NH₂⁸⁺ as an isosceles triangle with an apex of 40°: a lower bound from the local energy, built term by term

An electron moves around these fixed nuclei, with positions (x, y, z) in bohr:
  1: charge 7 at (−0.001, 0, 0)
  2: charge 1 at (0.225, 0.082, 0)
  3: charge 1 at (0.225, −0.082, 0)
E is the ground-state energy. In atomic units, without the constant repulsion between the nuclei, H = −∇²/2 + V, where V is the sum over the nuclei of −(charge)/(distance from the nucleus). Write Δ for ∇².
A variational calculation with many Gaussians gives E ≈ −32.393 (computed). The task is to prove a lower bound without a basis set.

Terms that are alike share a coefficient, and are written as sums:
  Σ is over all the nuclei
  Σ_A is over nucleus 1
  Σ_B is over nuclei 2 and 3
  Σ_K is over the pair (2, 3), 0.16 apart
  Σ_L is over the pairs (1, 2) and (1, 3), 0.24 apart
  Σ_T is over the triple (1, 2, 3)
Inside a sum, a, b and d are the electron's distances from the first, second and third nucleus. So |∇a| = 1 and Δa = 2/a, and c = ∇a·∇b is the cosine of the angle between the directions to the two nuclei. Also r² = x² + y² + z².

The local energy of φ = exp(−S) is
  W = Hφ/φ = V + ΔS/2 − |∇S|²/2.
For any state ψ, integration by parts gives ⟨ψ|H − W|ψ⟩ = ∫|∇ψ − ψ∇φ/φ|²/2 ≥ 0, so E ≥ inf W (Barta's inequality). Here S must be finite inside the region. It may have cusps, but no kink across a surface, which would add a delta function to W. W is concave in the coefficients of S, so optimizing them is a convex problem with one constraint for each configuration, and only a few constraints are active. Adding a multiple of f to S changes W at the rate Δf/2 − ∇S·∇f. It can raise the best bound by at most its coefficient times the sum of these rates, weighted by the active constraints' Lagrange multipliers. Limits are for ε → 0⁺. Where W diverges, the constraint is that its leading coefficient is not negative, and the rates are those of that coefficient. The rates use the printed coefficients. Multipliers and optimized values are only computed. The multipliers add up to 1, apart from those where W diverges, and negligible ones are left out. “Proved” means that W ≥ the bound was verified for all configurations by interval arithmetic on boxes, with 1/r as a coordinate far away, and with each pole bounded through its coefficient. Proved bounds are rounded down, and the gaps and their percentages come from the bounds and E as printed.

Start with S = α Σ_A(a) + β Σ_B(a), a product of orbitals on all the nuclei. W's poles at the nuclei must not be negative, so α ≥ 7 and β ≥ 1. But far away all the ∇a are parallel, so |∇S|² tends to at least 81, and the best bound is only −81/2. S needs each cusp only near its own nucleus.

Each new term comes from a scan of simple ones, with additive constants sized from the variational calculation. Every candidate in turn is added, with all the coefficients roughly optimized, and one is picked by how close its bound comes to the computed E, with a penalty for a long formula. The other candidates shown are sampled afterwards, favouring those that gain, but leaving out any that beat it or nearly tie. Pairs of the candidates shown are tried too, though some may be skipped. A pair is kept only if it looks clearly better than those tried that include the term picked and have no tiny coefficient. The search also tries dropping a term that it added earlier. These tries are reported only when they are adopted.

Round 1. About 170 candidates are tried for a term γf, including these:
  f = Σ_L(ln(a² + b²)), Δf = Σ_L(12/(a² + b²) − 4a²/(a² + b²)² − 4b²/(a² + b²)² − 8abc/(a² + b²)²).
  f = ln(5 Σ_A(exp(−6a)) + Σ_B(exp(−6a))).
  f = Σ_K(ab/(0.2 + a + b)), Δf = Σ_K(2a/(b(0.2 + a + b)) + 2b/(a(0.2 + a + b)) + 2c/(0.2 + a + b) − 2a(2 + c)/(0.2 + a + b)² − 2b(2 + c)/(0.2 + a + b)² + 4ab(1 + c)/(0.2 + a + b)³).
  f = Σ_L((a − b)²/(a + b)²), Δf = Σ_L(4(a − b)/(a(a + b)²) − 4(a − b)/(b(a + b)²) + 4(1 − c)/(a + b)² − 4(a − b)²/(a(a + b)³) − 4(a − b)²/(b(a + b)³) + 12(1 + c)(a − b)²/(a + b)⁴).
  f = Σ_T(abd/(a + b + d)²).
  f = ln(5 Σ_A(exp(−8a)) + Σ_B(exp(−8a))).
  f = ln(Σ(exp(−6a))), for which, with m for the sum, ∇m = Σ((−6 exp(−6a))∇a), Δm = Σ((36 − 12/a) exp(−6a)) and Δf = Δm/m − |∇m|²/m².
With all the coefficients optimized again:
  f | best γ | bound
  Σ_L(ln(a² + b²)) | no gain (meaning under about 1% of what is left to gain)
  ln(5 Σ_A(exp(−6a)) + Σ_B(exp(−6a))) | −0.43 | −33.0
  Σ_K(ab/(0.2 + a + b)) | 1.1 | −38.0
  Σ_L((a − b)²/(a + b)²) | −0.085 | −37.4
  Σ_T(abd/(a + b + d)²) | 8.0 | −36.0
  ln(5 Σ_A(exp(−8a)) + Σ_B(exp(−8a))) | −0.26 | −33.2
  ln(Σ(exp(−6a))) | −0.35 | −33.9
Keep ln(5 Σ_A(exp(−6a)) + Σ_B(exp(−6a))), so that S = α Σ_A(a) + β Σ_B(a) + γ ln(5 Σ_A(exp(−6a)) + Σ_B(exp(−6a))).
With γ = −0.43, β = 0.21 and α = 4.72, E ≥ −33.04 is proved, which leaves a gap of 0.65 to the computed E.
At the optimum, the active constraints are:
  (1) (0.1, 0, 0.16), 0.19 from nucleus 1: multiplier 0.63
  (2) (−0.082, 0, 0), 0.081 from nucleus 1: multiplier 0.3
  (3) (0.31, 0, 0), 0.12 from nuclei 2 and 3: multiplier 0.07

Round 2. About 160 candidates are tried for a term δf, including these:
  f = x²/√(0.01 + r²), Δf = −7x²/((0.01 + r²)√(0.01 + r²)) + 3r²x²/((0.01 + r²)²√(0.01 + r²)) + 2/√(0.01 + r²).
  f = x²/√(0.03 + r²), Δf = −7x²/((0.03 + r²)√(0.03 + r²)) + 3r²x²/((0.03 + r²)²√(0.03 + r²)) + 2/√(0.03 + r²).
  f = Σ_L(ln(a + b)), Δf = Σ_L(2/(a(a + b)) + 2/(b(a + b)) − 2(1 + c)/(a + b)²).
  f = Σ_L(b/(0.5 + a)), Δf = Σ_L(2/(b(0.5 + a)) − 2b/(a(0.5 + a)²) − 2c/(0.5 + a)² + 2b/(0.5 + a)³).
  f = Σ_K(1/(0.03 + ab)), Δf = Σ_K(−2a/(b(0.03 + ab)²) − 2b/(a(0.03 + ab)²) − 2c/(0.03 + ab)² + 2a²/(0.03 + ab)³ + 2b²/(0.03 + ab)³ + 4abc/(0.03 + ab)³).
With all the coefficients optimized again:
  f | rates at (1), (2), (3) | weighted sum | best δ | bound
  x²/√(0.01 + r²) | 0.89, −9.1, −10 | −2.9 | −0.016 | −32.98
  x²/√(0.03 + r²) | 0.79, −3.8, −10 | −1.3 | −0.020 | −33.00
  Σ_L(ln(a + b)) | −16, −23, −22 | −19 | −0.021 | −32.67
  Σ_L(b/(0.5 + a)) | 6.1, −26, 7.8 | −3.4 | −0.14 | −32.74
  Σ_K(1/(0.03 + ab)) | 120, 280, −80 | 150 | 0.0012 | −32.89
Keep Σ_L(ln(a + b)), so that S = α Σ_A(a) + β Σ_B(a) + γ ln(5 Σ_A(exp(−6a)) + Σ_B(exp(−6a))) + δ Σ_L(ln(a + b)).
With δ = −0.02, γ = −0.425, β = 0.263 and α = 4.84, E ≥ −32.69 is proved, which leaves a gap of 0.30.
At the optimum, the active constraints are:
  (1) (0.1, 0, 0.2), 0.22 from nucleus 1: multiplier 0.88
  (2) (0.36, 0, 0), 0.16 from nuclei 2 and 3: multiplier 0.1
  (3) (0.11, 0, 0), 0.11 from nucleus 1: multiplier 0.02
  (4) (ε − 0.001, 0, 0), on nucleus 1: εW → α − 5.48γ + 8.32δ − 7 (to three digits), multiplier 2.8

Round 3. About 150 candidates are tried for a term ηf, including these:
  f = Σ_L(a/(a + b)), Δf = Σ_L(2/(a(a + b)) − 2(2 + c)/(a + b)² − 2a/(b(a + b)²) + 4a(1 + c)/(a + b)³).
  f = ln(2 Σ_A(exp(−15a)) + Σ_B(exp(−15a))).
  f = Σ_K(1/(a² + b²)), Δf = Σ_K(−12/(a² + b²)² + 8a²/(a² + b²)³ + 8b²/(a² + b²)³ + 16abc/(a² + b²)³).
  f = z²/√(0.1 + r²), Δf = −7z²/((0.1 + r²)√(0.1 + r²)) + 3r²z²/((0.1 + r²)²√(0.1 + r²)) + 2/√(0.1 + r²).
With all the coefficients optimized again:
  f | rates at (1), (2), (3), (4) | weighted sum | best η | bound
  Σ_L(a/(a + b)) | −6.3, 0.035, −27, 8.3 | 17 | 0.00084 | −32.657
  ln(2 Σ_A(exp(−15a)) + Σ_B(exp(−15a))) | 55.4, 33.2, 4.37, −14.6 | 11 | 0.015 | −32.548
  Σ_K(1/(a² + b²)) | 340, 1600, −2100, 0 | 420 | 0.000016 | −32.665
  z²/√(0.1 + r²) | −5.4, 2.1, 3.0, 0 | −4.5 | −0.0033 | −32.657
Keep ln(2 Σ_A(exp(−15a)) + Σ_B(exp(−15a))), so that S = α Σ_A(a) + β Σ_B(a) + γ ln(5 Σ_A(exp(−6a)) + Σ_B(exp(−6a))) + δ Σ_L(ln(a + b)) + η ln(2 Σ_A(exp(−15a)) + Σ_B(exp(−15a))).
With η = 0.015, δ = −0.02, γ = −0.5, β = 0.235 and α = 4.645, E ≥ −32.553 is proved, which leaves a gap of 0.16.
At the optimum, the active constraints are:
  (1) (0.18, 0.06, 0.19), 0.20 from nucleus 2: multiplier 0.59
  (2) (0, 0, 0.18), 0.18 from nucleus 1: multiplier 0.37
  (3) (0.06, 0, 0), 0.061 from nucleus 1: multiplier 0.04
  (4) (ε − 0.001, 0, 0), on nucleus 1: εW → α − 5.48γ + 8.32δ − 14.6η − 7 (to three digits), multiplier 2.2

Round 4. About 140 candidates are tried for a term ζf, including these:
  f = Σ_L((a − b)³), Δf = Σ_L(−6a²/b + 30a + 6b²/a − 30b − 12ac + 12bc).
  f = ln(Σ(1/(0.02 + a²))), for which, with m for the sum, ∇m = Σ((−2a/(0.02 + a²)²)∇a), Δm = Σ(8a²/(0.02 + a²)³ − 6/(0.02 + a²)²) and Δf = Δm/m − |∇m|²/m².
  f = ln(0.03 Σ_A(exp(−6a)) + Σ_B(exp(−6a))).
  f = Σ_K(ab/(0.05 + a + b)), Δf = Σ_K(2a/(b(0.05 + a + b)) + 2b/(a(0.05 + a + b)) + 2c/(0.05 + a + b) − 2a(2 + c)/(0.05 + a + b)² − 2b(2 + c)/(0.05 + a + b)² + 4ab(1 + c)/(0.05 + a + b)³).
  f = Σ_L(1/(a + b)), Δf = Σ_L(−2/(a(a + b)²) − 2/(b(a + b)²) + 4(1 + c)/(a + b)³).
  f = ln(Σ(1/(0.1 + a)⁴)), for which, with m for the sum, ∇m = Σ((−4/(0.1 + a)⁵)∇a), Δm = Σ(20/(0.1 + a)⁶ − 8/(a(0.1 + a)⁵)) and Δf = Δm/m − |∇m|²/m².
With all the coefficients optimized again:
  f | rates at (1), (2), (3), (4) | weighted sum | best ζ | bound
  Σ_L((a − b)³) | 0.22, −0.60, −2.9, 0.35 | 0.56 | 0.028 | −32.534
  ln(Σ(1/(0.02 + a²))) | 15, 20, −58, 0 | 14 | 0.0017 | −32.539
  ln(0.03 Σ_A(exp(−6a)) + Σ_B(exp(−6a))) | 1.8, 11, −60, −0.36 | 1.9 | 0.011 | −32.537
  Σ_K(ab/(0.05 + a + b)) | −0.17, −0.88, 4.9, 0 | −0.23 | −0.12 | −32.533
  Σ_L(1/(a + b)) | 81, 87, −680, −35 | −24 | −0.0034 | −32.476
  ln(Σ(1/(0.1 + a)⁴)) | 42, 59, −67, −39 | −42 | −0.000099 | −32.544
Keep Σ_L(1/(a + b)), so that S = α Σ_A(a) + β Σ_B(a) + γ ln(5 Σ_A(exp(−6a)) + Σ_B(exp(−6a))) + δ Σ_L(ln(a + b)) + η ln(2 Σ_A(exp(−15a)) + Σ_B(exp(−15a))) + ζ Σ_L(1/(a + b)).
With ζ = −0.0034, η = 0.014, δ = −0.04, γ = −0.493, β = 0.2663 and α = 4.7222, E ≥ −32.479 is proved, which leaves a gap of 0.086.
At the optimum, the active constraints are:
  (1) (0.2, 0.09, 0.23), 0.23 from nucleus 2: multiplier 0.7
  (2) (0.05, 0, 0.07), 0.087 from nucleus 1: multiplier 0.19
  (3) (−0.027, 0, 0), 0.026 from nucleus 1: multiplier 0.07
  (4) (0.16, 0, 0.07), 0.13 from nuclei 2 and 3: multiplier 0.04

Round 5. About 140 candidates are tried for a term κf, including these:
  f = Σ_T(1/(a + b + d)).
  f = Σ_K((a − b)²), Δf = Σ_K(12 − 4a/b − 4b/a − 4c).
  f = Σ_L(ab/(0.2 + a + b)), Δf = Σ_L(2a/(b(0.2 + a + b)) + 2b/(a(0.2 + a + b)) + 2c/(0.2 + a + b) − 2a(2 + c)/(0.2 + a + b)² − 2b(2 + c)/(0.2 + a + b)² + 4ab(1 + c)/(0.2 + a + b)³).
  f = Σ_A(a²/(0.2 + a)), Δf = Σ_A(6/(0.2 + a) − 6a/(0.2 + a)² + 2a²/(0.2 + a)³).
  f = Σ_B(ln(0.01 + a²)), Δf = Σ_B(6/(0.01 + a²) − 4a²/(0.01 + a²)²).
With all the coefficients optimized again:
  f | rates at (1), (2), (3), (4) | weighted sum | best κ | bound
  Σ_T(1/(a + b + d)) | 23, −38, −29, −65 | 4.3 | 0.00038 | −32.475
  Σ_K((a − b)²) | 0.24, 0.64, 0.38, 1.7 | 0.38 | 0.051 | −32.461
  Σ_L(ab/(0.2 + a + b)) | −2.8, 2.2, 31, 2.2 | 0.72 | 0.010 | −32.472
  Σ_A(a²/(0.2 + a)) | −3.3, 4.2, 10, 0.48 | −0.79 | −0.0057 | −32.473
  Σ_B(ln(0.01 + a²)) | −41, 67, −64, 150 | −14 | −0.00027 | −32.473
Keep Σ_K((a − b)²), so that S = α Σ_A(a) + β Σ_B(a) + γ ln(5 Σ_A(exp(−6a)) + Σ_B(exp(−6a))) + δ Σ_L(ln(a + b)) + η ln(2 Σ_A(exp(−15a)) + Σ_B(exp(−15a))) + ζ Σ_L(1/(a + b)) + κ Σ_K((a − b)²).
With κ = 0.05, ζ = −0.0035, η = 0.012, δ = −0.041, γ = −0.48, β = 0.27 and α = 4.768, E ≥ −32.465 is proved, which leaves a gap of 0.072.

So far, S = 4.768 Σ_A(a) + 0.27 Σ_B(a) − 0.48 ln(5 Σ_A(exp(−6a)) + Σ_B(exp(−6a))) − 0.041 Σ_L(ln(a + b)) + 0.012 ln(2 Σ_A(exp(−15a)) + Σ_B(exp(−15a))) − 0.0035 Σ_L(1/(a + b)) + 0.05 Σ_K((a − b)²)
gives E ≥ −32.465. The gap is 0.22% of the binding energy, −E.

The search went further. Those steps are left out, as each gained little or was not proved, but they did lead to a better bound. The best one proved is E ≥ −32.448, which leaves a gap of 0.055, and comes from
  S = 4.813 Σ_A(a) + 0.2842 Σ_B(a) − 0.48 ln(5 Σ_A(exp(−6a)) + Σ_B(exp(−6a))) − 0.0387 Σ_L(ln(a + b)) + 0.0116 ln(2 Σ_A(exp(−15a)) + Σ_B(exp(−15a))) − 0.0032 Σ_L(1/(a + b)) + 0.05 Σ_K((a − b)²) + 0.004 ln(10 Σ_A(exp(−15a)) + Σ_B(exp(−15a))) − 0.015 Σ_B(ln(0.5 + a)).